Consistent marginals for the spin-2 XXZ chain

Each site n ∈ ℤ has a spin Sₙ of length 2 (ħ = 1), and

H = Σₙ [SˣₙSˣₙ₊₁ + SʸₙSʸₙ₊₁ + 2 SᶻₙSᶻₙ₊₁].

Bound the ground-state energy per site, e, by requiring a cluster's density matrix to look translation invariant.

Gaps and percentages come from the printed, rounded numbers.

On S₁S₂S₃, sharing each term equally among its copies gives

K = (1/2) (Sˣ₁Sˣ₂ + Sʸ₁Sʸ₂ + Sˣ₂Sˣ₃ + Sʸ₂Sʸ₃) + Sᶻ₁Sᶻ₂ + Sᶻ₂Sᶻ₃,

whose translates add up to H. The lowest sectors of K begin at −5.904 for total Sᶻ = 0 (19 states), −6.935 for ±1 (18) and −8.42224 for ±2 (15). So e ≥ −8.4223 (bounds are verified and rounded outwards). Averaged over translations, the true state has the same reduced density matrix (marginal) on S₁S₂ and S₂S₃, and minimizing ⟨K⟩ under that condition raises the bound to −8.3083. To see what matters, each row below requires one more operator to have the same mean on all its copies in the cluster. Each was picked for its gain and simplicity, from up to 13 tried at that step.

operator | copies' means in the previous optimal density matrix | e ≥ | part of the full gain so far
(Sᶻₙ)² | 3.86, 3.73, 3.86 | −8.3104 | 98%

The multipliers of these conditions add terms that cancel between translates. Rounded, they give the certificate

K′ = 0.5 (Sˣ₁Sˣ₂ + Sʸ₁Sʸ₂) + 0.5 (Sˣ₂Sˣ₃ + Sʸ₂Sʸ₃) + Sᶻ₁Sᶻ₂ + Sᶻ₂Sᶻ₃ + 0.55 (Sᶻ₁)² − 1.1 (Sᶻ₂)² + 0.55 (Sᶻ₃)².

The lowest sectors of K′ begin at −8.023 for total Sᶻ = 0, −8.253 for ±1 and −8.3135 for ±2. So e ≥ −8.3135. The last row's −8.3104 uses the multipliers before rounding, and the full −8.3083 uses all the conditions, in separate certificates.

Matrix-product states of bond dimension χ give e ≤ −8.289 (χ = 2), −8.2981 (χ = 4) and −8.2984 (χ = 8 to 32). The best product state found has −8.0000, so the correlation energy is about 0.2984. The table's three lower bounds impose no condition, equal means for the terms of H, and equal marginals. The gap from the third to −8.2984 is given relative to the correlation energy.

cluster | states | no condition | terms of H | marginals | gap | time
S₁S₂ | 25 | −8.834 | −8.834 | −8.834 | 179% | 0.08 s
S₁S₂S₃ | 125 | −8.4223 | −8.4223 | −8.3083 | 3.3% | 0.2 s
S₁…S₄ | 625 | −8.381 | −8.3083 | −8.3076 | 3.1% | 1 s

Hence −8.3076 ≤ e ≤ −8.2984. The lower bound comes from the marginals on S₁…S₄, by a separate certificate that is not printed. On S₁…S₄, operators outside H close 7% of the gap left at −8.3083.

uncertified mean | optimum on 3 spins | on 4 | trial state
SˣₙSˣₙ₊₁ + SʸₙSʸₙ₊₁ | −0.673 | −0.669 | −0.625
SᶻₙSᶻₙ₊₁ | −3.817 | −3.819 | −3.837
(Sᶻₙ)² | 3.844 | 3.845 | 3.861

The optimum has entropy 1.30 bits on S₁S₂S₃ but 1.35 on S₁S₂, a drop that no translation-invariant state can have. On S₁…S₄ the drop is 1.3 bits.

With coefficient g on O = SᶻₙSᶻₙ₊₁, equal marginals within S₁S₂S₃ and freshly optimized trial states with χ ≤ 16 give:

g | e ≥ | e ≤ | product state | gap | ⟨O⟩ at the optimum | in the trial state
0.5 | −4.629 | −4.411 | −4.000 | 53% | −0.486 | −0.479
1 | −5.001 | −4.757 | −4.000 | 32% | −1.667 | −1.649
2 | −8.3083 | −8.2984 | −8.0000 | 3.3% | −3.817 | −3.837
3 | −12.1964 | −12.1940 | −12.0000 | 1.2% | −3.930 | −3.933
4 | −16.14525 | −16.14432 | −16.00000 | 0.64% | −3.962 | −3.963